Spin-3/2 Ising model on the Shastry–Sutherland lattice, with J₁, J₂, J₃ and D

The infinite Shastry–Sutherland lattice has sites (1,−2), (−2,−1), (2,1), (−1,2), repeated with periods (6,0) and (0,6), with metric R² = x² + y². Each site has a doubled spin S = ±1 or ±3, and H = Σ J SᵢSⱼ + Σ D Sᵢ², counting each pair once, with couplings labelled by symmetry class.

class | R² | example | pairs per site
1 | 8 | (4,−1) to (2,1) | 1/2
2 | 10 | (2,1) to (−1,2) | 2
3 | 20 | (−2,−1) to (2,1) | 1

Bound the ground-state energy per site, E₀, for (J₁, J₂, J₃, D) = (3, −2, −1, 1), (3, 1, −1, 1), (−8, 1, 3, 3), (6, 5, 1, 7), (4, −4, 3, 6), (3, 3, 2, 1) and (10, 7, 2, 3).

With spatial averages Q = ⟨S²⟩ and C = ⟨SᵢSⱼ⟩, the energy per site is E = (1/2)J₁C₁ + 2J₂C₂ + J₃C₃ + DQ. An inequality that holds in every state of a small cluster can be averaged over all the cluster's symmetry images. That makes it a linear constraint on these moments in any configuration, periodic or not. Below, a, b, c, … are the values on a cluster's sites, in order, and brackets give the classes of their pairs. Each step adds a constraint that the last optimum violates, and minimizes E again. The steps were picked from a wider search, with the final certificate known.

For (3, −2, −1, 1), E = Q + (3/2)C₁ − 4C₂ − C₃. Term by term, E ≥ −115/2 at the moments (Q, C₁, C₂, C₃) = (1, −9, 9, 9).
On the pair a (−2,−1), b (2,1) [in class 3], ⟨(a−b)²⟩ = 2Q − 2C₃, so L₁ = Q − C₃ ≥ 0. It was −8 at the last optimum; now linear programming gives E ≥ −99/2 at (1, −9, 9, 1).
On (2,1), (−1,2) [in class 2], ⟨(a−b)²⟩ = 2Q − 2C₂, so L₂ = Q − C₂ ≥ 0. It was −8, but (9, −9, 9, 9) still reaches −99/2.
On the triangle a (2,1), b (−1,2), c (1,4) [bc in class 1; ab, ac in 2], ⟨(2b+2c−3a)²⟩ = 17Q + 8C₁ − 24C₂ ≥ 1, as the sum is odd, so L₃ = −1 + 17Q + 8C₁ − 24C₂ ≥ 0. It was −136; now E ≥ −161/6 at (9, −9, 10/3, 9).
On the sites of L₃, (b+c−a)² ≥ 1 gives L₄ = −1 + 3Q + 2C₁ − 4C₂ ≥ 0. It was −16/3; now E ≥ −51/2 at (9, −1, 6, 9).
On the sites of L₃, −ab − ac + bc ≥ −9 in all 4³ states, so L₅ = 9 + C₁ − 2C₂ ≥ 0. It was −4; now E ≥ −45/2 at (9, 9, 9, 9).
The certificate is E + 45/2 = L₁ + (3/2)L₅ + (9 − C₂), in which no term is negative. From above, a search of periodic cells suggests S = +3 everywhere. Per cell SᵢSⱼ sums to 18 over 2, 72 over 8 and 36 over 4 pairs, which matches the optimum, so E₀ = −45/2.
Relative to the ordering energy (a uniformly random configuration’s energy minus this one’s), 5 + 45/2 = 55/2, the gap went 127%, 98%, 98%, 16%, 11%, 0, and dropping one constraint reopens it to 11% (L₅). Dropping just L₁ costs nothing. For general couplings the multipliers are −J₃ on L₁, J₃ + D on L₂, J₁/2 on L₅ and −J₁ − 2J₂ − J₃ − D on (9 − C₂). Varying D alone, the proof holds for 1 ≤ D ≤ 2.

For (3, 1, −1, 1), E = Q + (3/2)C₁ + 2C₂ − C₃. With L₁ to L₅, E ≥ −63/2 at (1, −9, −9, 1).
On (4,−1), (2,1) [in class 1], ⟨(a+b)²⟩ = 2Q + 2C₁, so L₆ = Q + C₁ ≥ 0. It was −8, but (9, −9, −9, 9) still reaches −63/2.
On the sites of L₃, (a+b+c)² ≥ 1 gives L₇ = −1 + 3Q + 2C₁ + 4C₂ ≥ 0. It was −28; now E ≥ −35/2 at (9, −9, −2, 9).
On the sites of L₃, (a+2b+2c)² ≥ 1 gives L₈ = −1 + 9Q + 8C₁ + 8C₂ ≥ 0. It was −8; now E ≥ −33/2 at (9, −7, −3, 9).
On the sites of L₃, ab + ac + bc ≥ −9 in all 4³ states, so L₉ = 9 + C₁ + 2C₂ ≥ 0. It was −4; now E ≥ −27/2 at (9, −9, 0, 9).
The certificate is E + 27/2 = L₁ + L₉ + (1/2)(9 + C₁). Take S = −3 where 3x + y ≡ 1, 11 mod 12; otherwise S = +3 (8-site cell). Per cell SᵢSⱼ sums to −36 over 4, 0 over 16 and 72 over 8 pairs, which matches the optimum, so E₀ = −27/2.
Relative to the ordering energy, 5 + 27/2 = 37/2, the gap went 97%, 97%, 22%, 16%, 0, and dropping one constraint reopens it to 4.3% (L₁) or 16% (L₉). The simpler choice of S = −3 where x ≡ 0 mod 2; otherwise S = +3 (4-site cell) has moments (9, 9, −9, 9), so the certificate's nonzero term is 9 + C₁ = 18, and it lies (1/2)·18 = 9 above the lower bound.

For (−8, 1, 3, 3), E = 3Q − 4C₁ + 2C₂ + 3C₃. With L₁ to L₉, E ≥ −70 at (1, 9, −5, −9).
On the sites of L₁, ⟨(a+b)²⟩ = 2Q + 2C₃, so L₁₀ = Q + C₃ ≥ 0. It was −8; now E ≥ −54 at (19/3, 9, −9, −19/3).
On the sites of L₆, ⟨(a−b)²⟩ = 2Q − 2C₁, so L₁₁ = Q − C₁ ≥ 0. It was −8/3, but (9, 9, −9, −9) still reaches −54.
On (1,−2), (2,1), (−1,2) [ab, bc in 2; ac in 3], (3a+b+3c)² ≥ 1 gives L₁₂ = −1 + 19Q + 12C₂ + 18C₃ ≥ 0. It was −100; now E ≥ −112/3 at (9, 9, −9, −31/9).
On the square a (1,−2), b (−2,−1), c (2,1), d (−1,2) [ab, ac, bd, cd in 2; ad, bc in 3], ⟨(a+b+c+d)²⟩ = 4Q + 8C₂ + 4C₃, so L₁₃ = Q + 2C₂ + C₃ ≥ 0. It was −112/9; now E ≥ −36 at (9, 9, 0, −9).
The certificate is E + 36 = 2L₁₀ + L₁₃ + 4(9 − C₁). Take S = −3 where x − y ≡ 1 mod 4; otherwise S = +3 (8-site cell). Per cell SᵢSⱼ sums to 36 over 4, 0 over 16 and −72 over 8 pairs, which matches the optimum, so E₀ = −36.
Relative to the ordering energy, 15 + 36 = 51, the gap went 67%, 35%, 35%, 2.6%, 0, and dropping one constraint reopens it to 2.6% (L₁₃). Dropping just L₁₀ costs nothing. For general couplings the multipliers are J₃ − J₂ on L₁₀, D − J₃ on L₁₁, J₂ on L₁₃ and (2J₃ − J₁ − 2D)/2 on (9 − C₁). Varying J₂ alone, the proof holds for 0 ≤ J₂ ≤ 3. Above 3 the structure is beaten by S = −3 where x ≡ 0 mod 2; otherwise S = +3 (4-site cell), with moments (9, 9, −9, 9).

For (6, 5, 1, 7), E = 7Q + 3C₁ + 10C₂ + C₃. With L₁ to L₁₃, E ≥ −5/3 at (19/3, 11/3, −19/3, 19/3).
On the sites of L₃, (3a+2b+2c)² ≥ 1 gives L₁₄ = −1 + 17Q + 8C₁ + 24C₂ ≥ 0. It was −16; now E ≥ 1 at (1, 1, −1, 1).
The certificate is E − 1 = (1/3)L₁ + (5/6)L₇ + (4/3)L₁₃ + (1/6)L₁₄. Take S = −1 where x ≡ 0 mod 2; otherwise S = +1 (4-site cell). Per cell SᵢSⱼ sums to 2 over 2, −8 over 8 and 4 over 4 pairs, which matches the optimum, so E₀ = 1.
Relative to the ordering energy, 35 − 1 = 34, the gap went 7.8%, 0, and dropping one constraint reopens it to 1.5% (L₇), 21% (L₁₃) or 7.8% (L₁₄). Dropping just L₁ costs nothing. As C₃ = 1 + (1/3)L₁ + (4/3)L₇ + (4/3)L₁₃ − (1/3)L₁₄, any configuration within ε of E₀ has 1 − 2ε ≤ C₃ ≤ 1 + (8/5)ε.

For (4, −4, 3, 6), E = 6Q + 2C₁ − 8C₂ + 3C₃. With L₁ to L₁₄, E ≥ −27 at (9, 9, 9, −9).
On the sites of L₁₂, (a−b+c)² ≥ 1 gives L₁₅ = −1 + 3Q − 4C₂ + 2C₃ ≥ 0. It was −28; now E ≥ −13/3 at (19/3, −19/3, 4/3, −19/3).
On the sites of L₁₂, (2a−b+2c)² ≥ 1 gives L₁₆ = −1 + 9Q − 8C₂ + 8C₃ ≥ 0. It was −16/3; now E ≥ −3 at (19/3, −5, 2, −5).
On the sites of L₁₃, ⟨(b+c−a−d)²⟩ = 4Q − 8C₂ + 4C₃, so L₁₇ = Q − 2C₂ + C₃ ≥ 0. It was −8/3; now E ≥ 1 at (1, −1, 0, −1).
The certificate is E − 1 = (1/2)L₄ + L₆ + 3L₁₇ + (1/2)(−1 + Q). Take S = −1 where y ≡ 2 mod 3; otherwise S = +1 (4-site cell). Per cell SᵢSⱼ sums to −2 over 2, 0 over 8 and −4 over 4 pairs, which matches the optimum, so E₀ = 1.
Relative to the ordering energy, 30 − 1 = 29, the gap went 97%, 18%, 14%, 0, and dropping one constraint reopens it to 2.3% (L₄) or 14% (L₁₇). Dropping just L₆ costs nothing. As C₃ = −1 − (1/2)L₄ + L₆ + L₁₇ − (1/2)(−1 + Q), any configuration within ε of E₀ has −1 − ε ≤ C₃ ≤ −1 + ε.

For (3, 3, 2, 1), E = Q + (3/2)C₁ + 6C₂ + 2C₃. With L₁ to L₁₇, E ≥ −45/2 at (9, −9, 0, −9).
The certificate is E + 45/2 = L₉ + 2L₁₃ + (9 − Q) + (1/2)(9 + C₁). Take S = −3 where x ≡ 2 mod 3; otherwise S = +3 (4-site cell). Per cell SᵢSⱼ sums to −18 over 2, 0 over 8 and −36 over 4 pairs, which matches the optimum, so E₀ = −45/2.
Relative to the ordering energy, 5 + 45/2 = 55/2, dropping one constraint reopens the gap to 11% (L₉) or 58% (L₁₃). For general couplings the multipliers are J₂ − J₃ on L₉, J₃ on L₁₃, J₃ − D on (9 − Q) and (J₁ − 2J₂ + 2J₃)/2 on (9 + C₁). Varying J₃ alone, the proof holds for 3/2 ≤ J₃ ≤ 3. Below 3/2 the structure is beaten by S = −3 where x ≡ 0 mod 2; otherwise S = +3 (4-site cell), with moments (9, 9, −9, 9).

For (10, 7, 2, 3), E = 3Q + 5C₁ + 14C₂ + 2C₃. With L₁ to L₁₇, E ≥ −116/3 at (19/3, −5, −2, −7/3).
On a (−1,−4), b (1,−2), c (−2,−1), d (4,−1), e (−4,1), f (2,1), g (−1,2), k (1,4), add these lines, whose means follow the arrows:
  6(b² + c² + f² + g²) + a² + d² + e² + k² → 28Q
  2(ab + ce + df + gk) → 8C₁
  11(bc + bf + cg + fg) + 3(ac + bd + eg + fk) → 56C₂
  10(bg + cf) → 20C₃
  af + be + ck + dg − (ad + ae + dk + ek) → 0, in a further class 5, with R² = 34
Over 4⁸ states the least sum is −16, so L₁₈ = 4 + 7Q + 2C₁ + 14C₂ + 5C₃ ≥ 0. It was −4/3; now E ≥ −572/15 at (19/3, −5, −2, −31/15).
On the sites of L₁₈, add:
  6(b² + c² + f² + g²) + 2(a² + d² + e² + k²) → 32Q
  4(ab + ce + df + gk) → 16C₁
  9(bc + bf + cg + fg) + 5(ac + bd + eg + fk) → 56C₂
  6(bg + cf) → 12C₃
  af + be + ck + dg − (ad + ae + dk + ek) → 0, in class 5
Over 4⁸ states the least sum is −12, so L₁₉ = 3 + 8Q + 4C₁ + 14C₂ + 3C₃ ≥ 0. It was −8/15; now E ≥ −724/19 at (123/19, −101/19, −35/19, −49/19).
The certificate is E + 724/19 = (77/19)L₉ + (7/19)L₁₈ + (1/19)L₁₉. Take S = −1 where y ≡ 1 mod 9; S = +1 for 5; S = −3 for 4, 8; otherwise S = +3 (12-site cell). Per cell SᵢSⱼ sums to −6 over 6, −96 over 24 and 28 over 12 pairs, and the moments are (19/3, −1, −4, 7/3), so −724/19 ≤ E₀ ≤ −112/3. The gap, (7/19)·2 + (1/19)·(2/3) = 44/57, comes from L₁₈ = 2 and L₁₉ = 2/3. The search did not close it.
Relative to the ordering energy, 15 + 112/3 = 157/3, the gap went 2.5%, 1.5%, 1.5%, and dropping one constraint widens it to 31% (L₉) or 2.0% (L₁₈). Dropping another loses only 0.054% (L₁₉) of that energy. The simpler choice of S = −3 where x ≡ 0 mod 2; otherwise S = +3 (4-site cell) has moments (9, 9, −9, 9), so the certificate's nonzero terms are L₁₈ = 4 and L₁₉ = 12, and it lies (7/19)·4 + (1/19)·12 = 40/19 above the lower bound.

The searches whose results were kept took 0.4 s.